Density-matrix conditions for a seven-site cluster with nine bonds in the Hubbard model

The seven sites have one orbital each, and the nine bonds are 1–2–…–7, 1–6, 1–7 and 2–7. The Hamiltonian is H = −Σ tᵢⱼhᵢⱼ + U Σ nᵢ↑nᵢ↓, where hᵢⱼ = Σσ (c†ᵢσ cⱼσ + h.c.) hops along a bond. The hopping tᵢⱼ is 2 on 2–3 and 5–6, and 1 on the other bonds, with U = 2.

We bound E₀, the lowest energy of this finite lattice model with four electrons and any spin, by minimizing ⟨H⟩ under conditions that every two-electron density matrix obeys. The dual solutions are verified in interval arithmetic.

Bounds are rounded outwards (lower ones down, upper ones up). Gaps, gains and their percentages come from the printed numbers, and those marked ≤ are rounded up.

The one-electron levels are −3.269, −2, −1.273, 0.670, 1, 2 and 2.872, so four free electrons close a shell below a gap of 0.727. The best determinant found, which breaks spin symmetry with |n↑ − n↓| up to 0.12, gives E₀ ≤ −9.1105 and a Lanczos vector of spin 0 over 441 determinants gives E₀ ≤ −9.2977, a correlation energy of 0.1872.

Averaged over spin rotations and the four permutations of the sites that preserve H, the one- and two-electron density matrices have 245 distinct entries, which fix ⟨H⟩ and are tied by ⟨Σnᵢ⟩ = 4 and ⟨c†c(Σnᵢ − 4)⟩ = 0. Condition D asks for ⟨A†A⟩ ≥ 0 for every combination A of products cc, which gives blocks of 28 singlet and 21 triplet pairs. Alone, it lets all 6 electron pairs take the ground state of two electrons with the one-body terms divided by 3. That energy is at least −2.0187 for a singlet and −1.7563 for a triplet, so E₀ ≥ 6×(−2.0187) = −12.1122. This puts 3.74 electrons in one orbital.

Q does the same for c†c†, and G for c†c less a constant, with 49 charge and 49 spin operators. T1 and T2 ask for ⟨A†A + AA†⟩ ≥ 0 with A made of ccc or of c†cc, in which three-electron terms cancel; T2 has 343 spin-½ and 147 spin-3/2 operators. Symmetry splits the blocks further.

conditions | largest block | seconds | E₀ ≥ | gap/correlation energy
DQ | 14 | 0.08 | −9.515 | 116%
DG | 21 | 0.1 | −9.3229 | 13%
DQG | 21 | 0.1 | −9.3121 | 7.7%
DQG + T1 | 40 | 0.3 | −9.3065 | 4.7%
DQG + T2 terms within a bond | 25 | 0.2 | −9.3120 | 7.6%
DQG + T2 terms on any two sites | 55 | 0.3 | −9.3116 | 7.4%
DQG + T1 + T2 | 124 | 1.9 | −9.2986 | 0.48%

The optima found violate the missing conditions by these lowest eigenvalues, for A with a unit vector of coefficients over distinct products of spin orbitals.

optimum | Q (singlet, triplet) | G (charge, spin) | T1 (spin ½, 3/2) | T2 (spin ½, 3/2)
D | −0.96, −0.96 | −0.56, −3.7 | −0.98, −0.98 | −3.7, −3.7
DQ | imposed | −0.026, −0.041 | −0.020, −0.013 | −0.055, −0.049
DG | −0.021, ≥ 0 | imposed | −0.021, −0.0023 | −0.031, −0.011
DQG | imposed | imposed | −0.0023, ≥ 0 | −0.0054, −0.0024
DQG + T1 | imposed | imposed | imposed | −0.0021, −0.0028

A most violated T2 operator at the DQG optimum has 4%, 64% and 32% of its weight on one, two and three sites. Of the 0.0135 that T1 and T2 gain together, T1 alone brings 41% and T2 within bonds 1%. Taking one block out of DQG lowers its unrounded bound by 0.077 for D's singlets, 0.076 for G's spin block, 0.011 for Q's singlets, 0.005 for D's triplets and 0.003 for G's charge block, and by under 0.001 for Q's triplets. Some of the uncertified optimal moments compare with the symmetry-averaged trial state's as follows.

moment | DQ | DQG | all five | trial state
⟨n₁⟩ | 0.377 | 0.375 | 0.371 | 0.370
⟨n₂⟩ | 0.836 | 0.835 | 0.840 | 0.841
⟨n₃⟩ | 0.730 | 0.731 | 0.733 | 0.734
⟨n₄⟩ | 0.113 | 0.117 | 0.112 | 0.111
⟨n₁↑n₁↓⟩ | 0.008 | 0.021 | 0.023 | 0.023
⟨n₂↑n₂↓⟩ | 0.104 | 0.140 | 0.143 | 0.144
⟨n₃↑n₃↓⟩ | 0.063 | 0.087 | 0.091 | 0.091
⟨n₄↑n₄↓⟩ | 0.0001 | 0.001 | 0.002 | 0.002
⟨h₁₂⟩ | 0.722 | 0.732 | 0.730 | 0.730
⟨h₁₇⟩ | 0.740 | 0.740 | 0.734 | 0.734
⟨h₂₃⟩ | 1.492 | 1.499 | 1.512 | 1.513
⟨h₃₄⟩ | 0.310 | 0.320 | 0.313 | 0.312
⟨S₁·S₂⟩ | −0.068 | −0.057 | −0.054 | −0.054
⟨S₁·S₇⟩ | −0.058 | −0.055 | −0.055 | −0.054
⟨S₂·S₃⟩ | −0.332 | −0.268 | −0.270 | −0.271
⟨S₃·S₄⟩ | −0.003 | −0.007 | −0.007 | −0.007
natural occupation 1 | 1.975 | 1.983 | 1.982 | 1.982
natural occupation 2 | 1.932 | 1.931 | 1.951 | 1.954
natural occupation 3 | 0.039 | 0.056 | 0.041 | 0.039
natural occupation 4 | 0.025 | 0.016 | 0.015 | 0.015

As the electron number N varies, the first three rungs give these lower bounds.

N | best determinant | trial spin | E₀ ≤ | DQ | DG | DQG | last gap/correlation energy
2 | −6.21727 | 0 | −6.29120 | −6.29121 | −6.29121 | −6.29121 | ≤0.02%
3 | −7.918 | 1/2 | −8.005 | −8.092 | −8.026 | −8.018 | 15%
4 | −9.1105 | 0 | −9.2977 | −9.515 | −9.3229 | −9.3121 | 7.7%
5 | −10.039 | 1/2 | −10.233 | −10.597 | −10.295 | −10.277 | 23%
6 | −10.452 | 0 | −10.757 | −11.321 | −10.811 | −10.796 | 13%